A Landau-level droplet of 20 bosons at L = 24 with Gaussian repulsion: bounds from smaller clusters

20 bosons in the plane are restricted to one Landau level, with orbitals of angular momentum 0, 1, 2, … and total angular momentum L = 24, which leaves 1,568 states. A pair of relative angular momentum m (even) has the energy V_m = (1/2)^m, as for a Gaussian potential in the lowest level. Bound the least interaction energy E.

After allowing for any numerical error, bounds are rounded outwards (lower ones down, upper ones up), the certificate's constant down, and the first term of each S(x) up. Gaps come from the printed numbers.

The energy is Σ V_m n_m, where n_m ≥ 0 is the mean number of pairs with that m, so conditions on the n_m bound it from below. The m of the 190 pairs sum to 20/2 times the part of L that isn't in the centre of mass, so Σ m n_m ≤ 20·24/2 = 240, a mean m ≤ 24/19. The optimum, on the convex hull of V_m, is n₀ = 70 and n₂ = 120, with V₀ = 1 and V₂ = 0.25, so E ≥ 70·1 + 120·0.25 → 100.00.

The guiding-centre structure factor at wave number √x is a mean square. Averaged over directions, that says S(x) = 10 exp(x/2) + Σ n_m L_m(x) ≥ 0, with Laguerre's L_m. With the first term rounded up, that optimum has S(2) ≈ 27.19 + 70·1.000 + 120·(−1.000) ≈ −22.8. Imposing it at 19 points up to x = 5 gives 103.84, at n₀ ≈ 76.84, n₂ ≈ 106.31 and n₄ = 6.843 (rounded afterwards). The rounded certificate is V_m ≥ 0.8301 − 0.206 m + 0.169 L_m(2) for m = 0, 2, …, 24, so E ≥ 190·0.8301 − 0.206·240 − 0.169·27.19 ≥ 103.68. The unrounded certificate, which isn't printed, proves the stronger 103.84.

Clusters give another bound. Let e_k(M) be the least energy of k particles with angular momentum M. Any k of the 20 have the same energy per pair as the whole, and a mean internal M ≤ 24(k − 1)/19, so the lower convex hull of e_k over all M ≤ 24 bounds that energy. Only M near the mean are listed, but the hull also takes in the others, bounded by diagonalization or by the hull for k − 1.
k = 3, mean M ≤ 48/19: for M = 0 to 7, e₃ ≥ 3, 3, 1.875, 1.3125, 1.3125, 1.1367, 0.5093, 0.5093. The one internal state at M = 0 has 3 V₀. The one internal state at M = 3 has (3 V₀ + 9 V₂)/4. The hull rests on M = 0 and 3, so E ≥ (190/3)·[(3/19)·3 + (16/19)·1.3125] ≥ 100.00.
k = 4, mean M ≤ 72/19: for M = 0 to 8, e₄ ≥ 6, 5.9999, 4.5, 3.75, 3, 2.9999, 2.3179, 2.1029, 1.6146. The hull rests on M = 0 and 4, so E ≥ (190/6)·[(1/19)·6 + (18/19)·3] ≥ 100.00.
k = 5, mean M ≤ 96/19: for M = 1 to 10, e₅ ≥ 9.9999, 8.125, 7.1875, 6.25, 5.3125, 5.1561, 4.7401, 3.9167, 3.6847, 3.2006. The hull rests on M = 5 and 8, so E ≥ (190/10)·[(56/57)·5.3125 + (1/57)·3.9167] ≥ 100.47.
k = 6, mean M ≤ 120/19: for M = 2 to 11, e₆ ≥ 12.75, 11.625, 10.5, 9.375, 8.25, 8.2499, 7.3168, 6.6858, 6.0822, 5.8843. The hull rests on M = 6 and 10, so E ≥ (190/15)·[(35/38)·8.25 + (3/38)·6.0822] ≥ 102.33.
k = 7, mean M ≤ 144/19: for M = 3 to 12, e₇ ≥ 17.0625, 15.75, 14.4375, 13.125, 11.8125, 11.7556, 10.8848, 9.9282, 9.3921, 8.694. The hull rests on M = 7 and 10, so E ≥ (190/21)·[(46/57)·11.8125 + (11/57)·9.9282] ≥ 103.58.
k = 8, mean M ≤ 168/19: for M = 4 to 13, e₈ ≥ 22, 20.5, 19, 17.5, 16, 15.9999, 14.91, 13.9018, 13.1549, 12.6467. The hull rests on M = 8 and 14, so E ≥ (190/28)·[(49/57)·16 + (8/57)·11.7302] ≥ 104.50.

From above, the best single configuration, in the orbitals 1¹⁹ 5¹ (exponents are occupations), has n₀, n₂, …, n₁₄ ≈ 89.06, 91.44, 5.94, 3.56, 0, 0, 0, 0 and, from all its unrounded n_m, E ≤ 112.35. Diagonalization gives 83.56, 96.59, 6.15, 3.68, 0.02, 4×10⁻⁵, 4×10⁻⁸, 0.00 and E ≤ 108.16.
bound | largest matrix | E ≥ | gap/108.16 | time
pairs | 1 | 100.00 | 7.5% | –
pairs and S(x) | 1 | 103.84 | 4.0% | 3 ms
k = 3 | 8 | 100.00 | 7.5% | 7 ms
k = 4 | 15 | 100.00 | 7.5% | 6 ms
k = 5 | 57 | 100.47 | 7.1% | 10 ms
k = 6 | 199 | 102.33 | 5.4% | 30 ms
k = 7 | 618 | 103.58 | 4.2% | 0.2 s
k = 8 | 919 | 104.50 | 3.4% | 0.5 s

For L = 21 to 26, the best of these methods, rerun at each L, put E in [111.25, 115.01], [108.06, 112.87], [106.28, 109.95], [104.50, 108.16], [102.72, 106.77], [100.94, 104.88].